Hydrogen in a spherical cavity: local-energy bounds

In atomic units, H = −½∇² − 1/r acts in the 3D continuum region r < 2, with ψ = 0 at r = 2. Bound E, the lowest level with ℓ = 2, from both sides. Levels are counted within that sector.

Bounds, including intermediate ones, are rounded outwards (lower ones down, upper ones up). Gaps and shortfalls come from the printed numbers.

Removing the wall at r = 2 lowers every level, to the Coulomb level n = 2 + 1 = 3, so E ≥ −1²/(2·3²) ≥ −0.05556. A share 0.12 of the kinetic energy holds −1/r above its level n = 3, −(1/18)/0.12. The other 0.88 sees the empty cavity, whose lowest level exceeds 4.152, so E ≥ 0.88·4.152 − (1/18)/0.12 ≥ 3.190. The tangent 1/r ≤ (19/32)/r² + 8/19 turns the empty cavity's Bessel order 5/2 into 9/4. That function's first positive zero exceeds 5.451, so E ≥ 5.451²/8 − 8/19 ≥ 3.293.

Put r = 2x and write the radial function as r² f(x). On 0 < x < 1,
  Hf = [−x f″ − 6f′ − 4f]/(8x).
The boundary condition is f(1) = 0. If f > 0 inside, E lies between the extremes of the local energy e = Hf/f (Barta). For e to stay finite, f needs f′(0) = −(2/3)f(0) (the cusp) and f″(1) = −6f′(1).

For f = a₀ + a₁x + a₂x² + a₃x³ that means 2a₀ + 3a₁ = 0, a₀ + a₁ + a₂ + a₃ = 0 and 3a₁ + 7a₂ + 12a₃ = 0, so f = 15 − 10x − 18x² + 13x³ = (1 − x)(15 + 5x − 13x²). Then e = (73 + 13x)/(30 + 10x − 26x²), which is least near x = 0.09 and greatest at x = 1, so 2.41 ≤ E ≤ 43/7.

Degree 4 allows:
  f = (1 − x)(3 + x − 5x² + 2x³) = 3 − 2x − 6x² + 7x³ − 2x⁴,
  f′ = −2 − 12x + 21x² − 8x³,
  f″ = −12 + 42x − 24x²,
  8x·Hf = 92x − 144x² + 44x³ + 8x⁴,
  e = (23 − 13x − 2x²)/(6 + 2x − 10x² + 4x³).
Expand both polynomials in x^j(1 − x)^(3 − j):
j | numerator | denominator | ratio
0 | 23 | 6 | 3.83
1 | 56 | 20 | 2.80
2 | 41 | 12 | 3.42
3 | 8 | 2 | 4.00
The denominators are positive, so f has no other zero and e is a weighted mean of the ratios. Rows 1 and 3 prove 2.80 ≤ E ≤ 4.00. Subdivision sharpens that to 3.19 ≤ E ≤ 4.00, with e least near x = 0.46.

Degree 8 does better:
  f = (1 − x)(87 + 29x − 120x² − 30x³ + 66x⁴ + 24x⁵ − 39x⁶ + 10x⁷) = 87 − 58x − 149x² + 90x³ + 96x⁴ − 42x⁵ − 63x⁶ + 49x⁷ − 10x⁸,
  f′ = −58 − 298x + 270x² + 384x³ − 210x⁴ − 378x⁵ + 343x⁶ − 80x⁷,
  f″ = −298 + 540x + 1152x² − 840x³ − 1890x⁴ + 2058x⁵ − 560x⁶,
  8x·Hf = 2318x − 1564x² − 3816x³ + 1716x⁴ + 4326x⁵ − 3864x⁶ + 844x⁷ + 40x⁸,
  e = (1159 + 377x − 1531x² − 673x³ + 1490x⁴ − 442x⁵ − 20x⁶)/(348 + 116x − 480x² − 120x³ + 264x⁴ + 96x⁵ − 156x⁶ + 40x⁷).
Expand both polynomials in x^j(1 − x)^(7 − j):
j | numerator | denominator | ratio
0 | 1159 | 348 | 3.3305
1 | 8490 | 2552 | 3.3268
2 | 25070 | 7524 | 3.3320
3 | 37892 | 11400 | 3.3239
4 | 31593 | 9484 | 3.3312
5 | 14674 | 4416 | 3.3229
6 | 3594 | 1080 | 3.3278
7 | 360 | 108 | 3.3333
Rows 5 and 7, rounded outwards, prove 3.3229 ≤ E ≤ 3.3334. Subdivision sharpens that to 3.3270 ≤ E ≤ 3.3334, with e least near x = 0.72.

The next level in the sector is Δ ≈ 5.99 higher. Polynomials fitted to flatten e about a numerical solution's energy, checked exactly, give:
degree | lower | upper | gap/Δ | seconds
5 | 3.19 | 3.44 | 0.042 | 0.008
7 | 3.3231 | 3.3314 | 0.0014 | 0.01
9 | 3.32743 | 3.32758 | 2.5e-5 | 0.02
11 | 3.3275083 | 3.3275100 | 2.8e-7 | 0.02

At E ≈ 3.328 the eigenfunction's series begins 1 − 0.667x − 1.71x² + 1.02x³ + 1.15x⁴ − 0.638x⁵, and f/87 begins 1 − 0.667x − 1.71x² + 1.03x³ + 1.10x⁴ − 0.483x⁵. The printed f of degree 8 has ⟨r⟩ ≈ 1.275, against 1.275 for the eigenfunction (both uncertified). Its bounds are 0.0011 Δ apart, while its mean energy is only 2.6e-9 Δ above E (from unrounded values). The comparison bounds fall short of the best upper bound by 0.56 Δ (free atom), 0.023 Δ (shared kinetic energy) and 0.0058 Δ (inverse-square tangent).

The sector's lowest level of H + g/r is concave in g, with slope ⟨1/r⟩. Local-energy bounds put it above 3.41071 at g = 0.1, above 3.24412 at g = −0.1 and below 3.32751 at g = 0. The two chords give 0.8320 ≤ ⟨1/r⟩ ≤ 0.8339. By the virial theorem the mean pressure on the wall is P = (2E + ⟨1/r⟩)/(32π), so 0.074474 ≤ P ≤ 0.074494, or about 2200 GPa.